Replacing the long-range repulsion in a C₉H₉ radical with one square by a short-range lower bound

The molecule is C₉H₉, with the SMILES [CH2]C(=C)C=CC1=CC=C1. Its nine carbons, numbered in that order, have one π orbital each, and the nine bonds are 1–2–3, 4–5–6–7–8–9, 2–4 and 6–9. The Hamiltonian is H = −t Σ hᵢⱼ + U Σ nᵢ↑nᵢ↓ + Σ Vᵢⱼ(nᵢ − 1)(nⱼ − 1), where hᵢⱼ = Σσ (c†ᵢσ cⱼσ + h.c.) hops along a bond. Here t = 2.4 eV and U = 11.13 eV. The geometry is idealized as flat, with bonds of 1.4 Å, regular rings, radial bonds from the rings and 120° angles in the chains; 1–2–4–5, 2–4–5–6 and 4–5–6–9 are trans. The last sum has each pair of atoms once. At r Å apart, Vᵢⱼ is the Mataga–Nishimoto form U/(1 + Ur/14.4) rounded to 0.01 eV, which at the shortest distances gives 5.35 eV at 1.40 Å, 4.40 eV at 1.98 Å and 3.87 eV at 2.425 Å.

E₀ is the lowest energy of this finite Pariser–Parr–Pople model with nine π electrons. How much of the repulsion can a short-range model keep, while staying below it as an operator?

Bounds are rounded outwards (lower ones down, upper ones up), and the uniform repulsion W is rounded down. Errors come from the printed numbers.

Up to one-body terms the repulsion is ½Σᵢⱼ Vᵢⱼnᵢnⱼ, with Vᵢᵢ = U. Some of its rows are:
atom 1: 11.13, 5.35, 3.87, 3.87, 2.88, 2.34, 2.16, 1.82, 1.92
atom 2: 5.35, 11.13, 5.35, 5.35, 3.87, 2.88, 2.49, 2.09, 2.29
atom 3: 3.87, 5.35, 11.13, 3.87, 3.52, 2.62, 2.19, 1.93, 2.19
atom 4: 3.87, 5.35, 3.87, 11.13, 5.35, 3.87, 3.28, 2.59, 2.83
atom 5: 2.88, 3.87, 3.52, 5.35, 11.13, 5.35, 3.71, 3.08, 3.71
atom 6: 2.34, 2.88, 2.62, 3.87, 5.35, 11.13, 5.35, 4.40, 5.35
atom 7: 2.16, 2.49, 2.19, 3.28, 3.71, 5.35, 11.13, 5.35, 4.40
atom 8: 1.82, 2.09, 1.93, 2.59, 3.08, 4.40, 5.35, 11.13, 5.35

Put xᵢ = nᵢ − 1, so that Σxᵢ = 0; all eigenvalues below are on such neutral vectors. If V − W is positive semidefinite on them, dropping ½x·(V − W)x can only lower the energy. This is Onsager's argument, and it leaves the repulsion W and a one-body potential. The simpler model's ground state, tried in the full H, also gives an upper bound. A uniform on-site W can be as large as V's least eigenvalue, 4.625 eV, whose charge pattern is (0.07, −0.27, 0.14, 0.31, −0.40, 0.57, −0.37, 0.28, −0.33). With W = 4.62 eV, the dropped term's mean in H's numerical ground state is spread over V's eigenvectors as follows.

eigenvalue v | ⟨x²⟩ along it | ½(v − 4.62)⟨x²⟩
4.625 | 0.4592 | 0.001
4.875 | 0.4479 | 0.057
5.481 | 0.3836 | 0.165
6.342 | 0.2762 | 0.238
6.746 | 0.2331 | 0.248
7.309 | 0.1983 | 0.267
9.006 | 0.1280 | 0.281
16.029 | 0.0373 | 0.213

A small semidefinite program then chooses, for each of three ranges, a W that is positive semidefinite on neutral vectors and makes that mean nearly least, and V − W ⪰ 0 is checked exactly after rounding. The table has each entry where some W isn't 0.

atom or pair | V | W on-site | W up to one bond | W up to two bonds
1 | 11.13 | 7.36 | 6.84 | 9.48
2 | 11.13 | 3.86 | 5.98 | 8.47
3 | 11.13 | 6.56 | 6.87 | 8.33
4 | 11.13 | 5.16 | 6.41 | 7.33
5 | 11.13 | 4.51 | 6.52 | 6.29
6 | 11.13 | 4.22 | 5.14 | 7.51
7 | 11.13 | 4.29 | 6.83 | 7.81
8 | 11.13 | 5.38 | 7.78 | 9.02
9 | 11.13 | 4.59 | 6.21 | 8.81
1–2 | 5.35 | 0 | 0.87 | 3.36
2–3 | 5.35 | 0 | 0.75 | 2.72
2–4 | 5.35 | 0 | 0.84 | 2.29
4–5 | 5.35 | 0 | 1.17 | 1.05
5–6 | 5.35 | 0 | 0.76 | 1.25
6–7 | 5.35 | 0 | 0.29 | 1.97
6–9 | 5.35 | 0 | 0.16 | 2.53
7–8 | 5.35 | 0 | 1.63 | 2.78
8–9 | 5.35 | 0 | 1.34 | 3.18
1–3 | 3.87 | 0 | 0 | 1.94
1–4 | 3.87 | 0 | 0 | 1.52
2–5 | 3.87 | 0 | 0 | 0.25
3–4 | 3.87 | 0 | 0 | 0.96
4–6 | 3.87 | 0 | 0 | 0.24
5–7 | 3.71 | 0 | 0 | −0.01
5–9 | 3.71 | 0 | 0 | 0.38
6–8 | 4.40 | 0 | 0 | 1.74
7–9 | 4.40 | 0 | 0 | 1.73

Each interacting model's energy is certified by Barta's inequality in Lieb's cone of spin-reflection-positive states, in about 0.06 s. The best determinant found gives −13.568 eV, which is 1.205 eV above the last row's upper bound. Errors are measured from that bound, as shares of this correlation energy.

W | largest eigenvalue of V − W | dropped term's mean in H's state | Σ⟨nᵢ↑nᵢ↓⟩ in the simpler model | E₀ ≥ | E₀ ≤ | lower bound's error
none (Hartree) | 16.03 | 6.467 | degenerate | −23.758 | – | 746%
uniform on-site | 11.41 | 1.470 | 1.28 | −16.436 | −14.538 | 138%
on-site | 10.93 | 1.152 | 1.23 | −16.080 | −14.583 | 108%
up to one bond | 8.02 | 0.388 | 1.13 | −15.191 | −14.739 | 35%
up to two bonds | 1.21 | 0.134 | 1.10 | −14.911 | −14.771 | 11%
all of V | 0.00 | 0.000 | 1.08 | −14.774 | −14.773 | –

Cutting V off in the fluctuations x, while keeping the one-body potential, isn't safe. Taking U alone or U and the bonds' Vᵢⱼ as W leaves least eigenvalues of −6.51 and −7.47 eV in V − W, and gives energies of about −10.415 and −14.584 eV, both above E₀.